Magnetization steps of spins 1/2 on a tube of 4 stacked pentagons

All 20 sites have spin s = 1/2. H = Σ J Sᵢ·Sⱼ over 35 bonds:
J = 1 on the path 1–2–…–5, the path 6–7–…–10, the path 11–12–…–15, the path 16–17–…–20, 1–5, 1–6, 2–7, 3–8, 4–9, 5–10, 6–10, 6–11, 7–12, 8–13, 9–14, 10–15, 11–15, 11–16, 12–17, 13–18, 14–19, 15–20, 16–20
Bound the lowest energy E(S) of each total spin. With M the total Sᶻ, which M are provably the ground state's in H − hM?

Bounds on E(S) are rounded outwards (lower ones down, upper ones up), and the largest ε is rounded up. Gaps, steps and percentages come from the printed numbers.

The polarized state has E(10) = 35×0.25 = 8.75. A magnon Σ uᵢS⁻ᵢ lowers this by ε if εuᵢ = Σⱼ J sⱼ(uᵢ − uⱼ). Here Σⱼ J sⱼ is 1.5 on {1…5,16…20} and 2 on {6…15}, which leads to ε(ε − 1)(ε² − 2ε + 1/2)(ε² − (5/2)ε + 5/4)²(ε² − (9/2)ε + 19/4)²(ε⁴ − 9ε³ + (115/4)ε² − (153/4)ε + 279/16)² = 0. The largest ε is the top root of ε⁴ − 9ε³ + (115/4)ε² − (153/4)ε + 279/16, just under 3.5162 (2-fold). Magnons are bosons whose hard cores and SᶻSᶻ repulsion (J > 0) only raise the energy, so E(10 − k) ≥ 8.75 − 3.5162k, and ε is the saturation field.

For S = 5, split H − 2M into solvable pieces and their symmetry images, whose minima add up to a lower bound. S(A) sums the spins on the sites A, and a ⊗ b → c gives the sizes of two spins and of their sum. M′ is a piece's own M:
  0.5 S₁·S₂ − 0.5M′ is least at 1/2 ⊗ 1/2 → 0: 0.5×(−0.75) − 0.5×0 = −0.375; likewise S₁·S₅, S₂·S₃, S₃·S₄, S₄·S₅, S₁₆·S₁₇, S₁₆·S₂₀, S₁₇·S₁₈, S₁₈·S₁₉ and S₁₉·S₂₀
  0.5 S(1,7)·S(2,6) − 0.5M′ is least at 1 ⊗ 1 → 0: 0.5×(−2) − 0.5×0 = −1 [10 images]
  0.5 S(6,12)·S(7,11) − 0.5M′ is least at 1 ⊗ 1 → 0: 0.5×(−2) − 0.5×0 = −1 [5 images]
Bonds in several pieces get their full J: 2×0.5 = 1 on 1–2, 1–6, 6–7, 6–11 (and bonds equivalent by symmetry). The pieces' fields total 4×0.5 = 2 on every site. The sum is −10×0.375 − 10×1 − 5×1 = −18.75, so at M = S, E(S) ≥ −18.75 + 2S.

A moment bound minimizes ⟨H⟩ requiring only ⟨O†O⟩ ≥ 0 for spin polynomials O of a given degree, and that S² acts as S(S+1) in the moments used. From degree 2 it also uses two facts about a sector's lowest state: ⟨[H, Sᵢ·Sⱼ×Sₖ]⟩ = 0, and ⟨[O, [H, O]]⟩ ≥ 0 for O = Σ c Sᵢ·Sⱼ. At S = 5 the sizes are 16 (<0.1 s) and 817 (4 s) moments. Certified bounds on E(S), with the pieces retuned for each S:
S | multiplets | magnons ≥ | pieces ≥ | degree 1 ≥ | degree 2 ≥ | trial ≤
9 | 19 | 5.233 | 4.750 | −8.905 | 5.224 | 5.234
8 | 170 | 1.717 | 0.750 | −11.816 | 1.750 | 2.005
7 | 950 | −1.799 | −2.750 | −14.396 | −1.347 | −0.863
6 | 3705 | −5.315 | −5.750 | −16.649 | −4.061 | −3.418
5 | 10,659 | −8.831 | −8.750 | −18.577 | −6.413 | −5.735
4 | 23,256 | −12.348 | −10.750 | −20.182 | −8.379 | −7.601
3 | 38,760 | −15.864 | −12.750 | −21.464 | −9.959 | −9.205
2 | 48,450 | −19.380 | −13.750 | −22.425 | −11.133 | −10.449
1 | 41,990 | −22.896 | −13.750 | −23.066 | −11.883 | −11.355
0 | 16,796 | −26.412 | −13.750 | −23.386 | −12.180 | −11.933

Relative to the spectrum's width, about 8.75 + 11.933 = 20.683, the worst gaps to the trial energies are 70% for magnons (at S = 0), 17% for pieces (at S = 3), 68% for degree 1 (at S = 9) and 3.8% for degree 2 (at S = 4).

M = S is lowest wherever its trial energy − hS is below the lower bound − hS′ of every other spin S′. That proves these steps below saturation:
  M = 0 between h = 0 and −11.883 + 11.933 = 0.05
  M = 9 between h = 5.234 − 1.75 = 3.484 and 8.75 − 5.234 = 3.516
The widest of these, at M = 0, spans 1.4% of the saturation field. The table leaves M = 1, 2, 3, 4, 5, 6, 7 and 8 undecided.